Order of two Bloch levels at Γ in a rectangular lattice with plane group p2gg

A particle in the infinite continuum has H = −∇² + V, with

V = 1.5 C₁ + C₂
C₁ = cos x cos y
C₂ = sin 2x sin y

The coordinates are the phases bᵢ·r of the cell's reciprocal basis, so ∇² = ∂x² + 1.5∂y², with energies in units of ħ²b₁²/2m. Reciprocal vectors G = (h, j) have integer entries, and |G|² = h² + 1.5j².

At Bloch vector k = (0, 0), sector A is even under (x, y) → (−x, −y), and odd under (−x + π, y + π). Sector B is even under (−x + π, y + π), and odd under (x + π, −y + π). Bound their lowest levels, E_A and E_B, and Δ = E_B − E_A.

Bounds are rounded outwards (lower ones down, upper ones up). Percentages, and bounds on Δ for this V, come from the printed numbers.

Term by term V ≥ −(1.5×1 + 1×1) = −2.5, and subdividing the cell proves V ≥ v = −1.57.

Sector A has symmetrized waves of kinetic energy 1, 1.5, 2.5, …, of which seven are needed.

function | kinetic energy t | mean square
f₁ = cos x | 1 | 1/2
f₂ = cos y | 1.5 | 1/2
f₃ = sin x sin y | 2.5 | 1/4
f₄ = cos 2x cos y | 5.5 | 1/4
f₅ = cos x cos 2y | 7 | 1/4
f₆ = sin 2x sin 2y | 10 | 1/4
f₇ = sin 3x sin y | 10.5 | 1/4

C₁f₁ = (1/2) f₂ + (1/2) f₄
C₂f₁ = (1/2) f₃ + (1/2) f₇
Vf₁ = 0.75 f₂ + 0.5 f₃ + 0.75 f₄ + 0.5 f₇
C₁f₂ = (1/2) f₁ + (1/2) f₅
C₂f₂ = (1/2) f₆
Vf₂ = 0.75 f₁ + 0.75 f₅ + 0.5 f₆

So f₁ has energy θ = 1, and squared couplings (after normalization) w₂ = 0.75² = 0.5625, w₃ = 0.5²/2 = 0.125, w₄ = 0.75²/2 = 0.28125 and w₇ = 0.5²/2 = 0.125. Orthogonal to f₁ and f₂, H ≥ t + v ≥ 2.5 − 1.57 = 0.93. So E = 0.24 is a lower bound if the Schur complement of H − E on f₁ and f₂ is nonnegative. Each other function lowers that by at most the product of its couplings over t + v − E, which leaves 1/2 × [[a, b], [b, c]], with
a = 0.76 − 0.125/0.69 − 0.28125/3.69 − 0.125/8.69 ≥ 0.488
c = 1.26 − 0.28125/5.19 − 0.125/8.19 ≥ 1.19
b = 0.75
As a > 0 and ac ≥ b², E_A ≥ 0.24. From above, f₁ + u f₂ has energy (1 + 1.5 u + 1.5 u²)/(1 + u²), and u = −0.72 gives E_A ≤ 0.46.

Sector B starts at t = 1, 2.5, 5.5, …, of which nine are needed.

function | t | mean square
g₁ = sin x | 1 | 1/2
g₂ = cos x sin y | 2.5 | 1/4
g₃ = sin 2x cos y | 5.5 | 1/4
g₄ = sin 2y | 6 | 1/2
g₅ = sin x cos 2y | 7 | 1/4
g₆ = sin 3x | 9 | 1/2
g₇ = cos 2x sin 2y | 10 | 1/4
g₈ = cos 3x sin y | 10.5 | 1/4
g₉ = sin 3x cos 2y | 15 | 1/4

C₁g₁ = (1/2) g₃
C₂g₁ = (1/2) g₂ − (1/2) g₈
Vg₁ = 0.5 g₂ + 0.75 g₃ − 0.5 g₈
C₁g₂ = (1/4) g₄ + (1/4) g₇
C₂g₂ = (1/4) g₁ − (1/4) g₅ + (1/4) g₆ − (1/4) g₉
Vg₂ = 0.25 g₁ + 0.375 g₄ − 0.25 g₅ + 0.25 g₆ + 0.375 g₇ − 0.25 g₉

Here θ = 1, and w₂ = 0.5²/2 = 0.125, w₃ = 0.75²/2 = 0.28125 and w₈ = 0.5²/2 = 0.125. Keeping g₁ and g₂, with E = 0.813 below 5.5 − 1.57:
a = 0.187 − 0.28125/3.117 − 0.125/8.117 ≥ 0.0813
c = 0.8435 − 0.140625/3.617 − 0.03125/4.617 − 0.0625/6.617 − 0.0703125/7.617 − 0.03125/12.617 ≥ 0.7766
b = 0.25
As a > 0 and ac ≥ b², E_B ≥ 0.813. From above, g₁ + u g₂ has energy (1 + 0.5 u + 1.25 u²)/(1 + 0.5 u²), and u = −0.32 gives E_B ≤ 0.921.

So far 0.353 ≤ Δ ≤ 0.681, which already puts A lower. Now let P project on a sector's n functions of least kinetic energy, listed above or not. Ritz's upper bound ignores the rest. Schur's lower bound keeps the couplings to them, but lowers V to −1.57 among them. Aronszajn's lowers W = V + 1.57 ≥ 0 to WP(PWP)⁻¹PW, and also bounds the second level, which Temple's inequality needs.

sector | n | Ritz (upper) | Schur | Aronszajn | Temple | (upper − best lower)/splitting | time
A | 1 | 1.00 | −0.50 | −0.19 | no bound | 244% | 3 ms
A | 3 | 0.420 | 0.335 | 0.343 | 0.137 | 16% | 3 ms
A | 7 | 0.3633 | 0.3532 | 0.3536 | 0.3061 | 2.0% | 3 ms
A | 17 | 0.3547817 | 0.3547773 | 0.3547773 | 0.3547023 | 0.00090% | 4 ms
B | 1 | 1.00 | 0.56 | 0.61 | −0.91 | 80% | 3 ms
B | 3 | 0.863 | 0.837 | 0.839 | 0.755 | 4.9% | 4 ms
B | 7 | 0.856 | 0.840 | 0.841 | 0.781 | 3.1% | 3 ms
B | 17 | 0.8432064 | 0.8432011 | 0.8432012 | 0.8431198 | 0.0011% | 3 ms

Hence 0.4884195 ≤ Δ ≤ 0.4884291, and A is lower. Among all the levels at this k (uncertified), E_A is band 2 and E_B is band 3.

First-order perturbation theory gives Δ = 0, missing the splitting. Second order gives 1 − 0.5625/0.5 − 0.125/1.5 − 0.28125/4.5 − 0.125/9.5 ≈ −0.2840 for A, which is provably too low, by about 131% of |Δ|. For B it gives 1 − 0.125/1.5 − 0.28125/4.5 − 0.125/9.5 ≈ 0.8410, which is provably too low, by about 0.45% of |Δ|.

With λV in place of V, the two unrounded second-order sums predict Δ ≈ 1.125 λ².

λ | predicted | certified Δ
−1 | 1.13 | [0.488, 0.489]
0.25 | 0.0703 | [0.0616, 0.0617]
0.5 | 0.281 | [0.192, 0.193]
1 | 1.13 | [0.488, 0.489]
2 | 4.50 | [1.00, 1.01]
4 | 18.0 | [1.64, 1.65]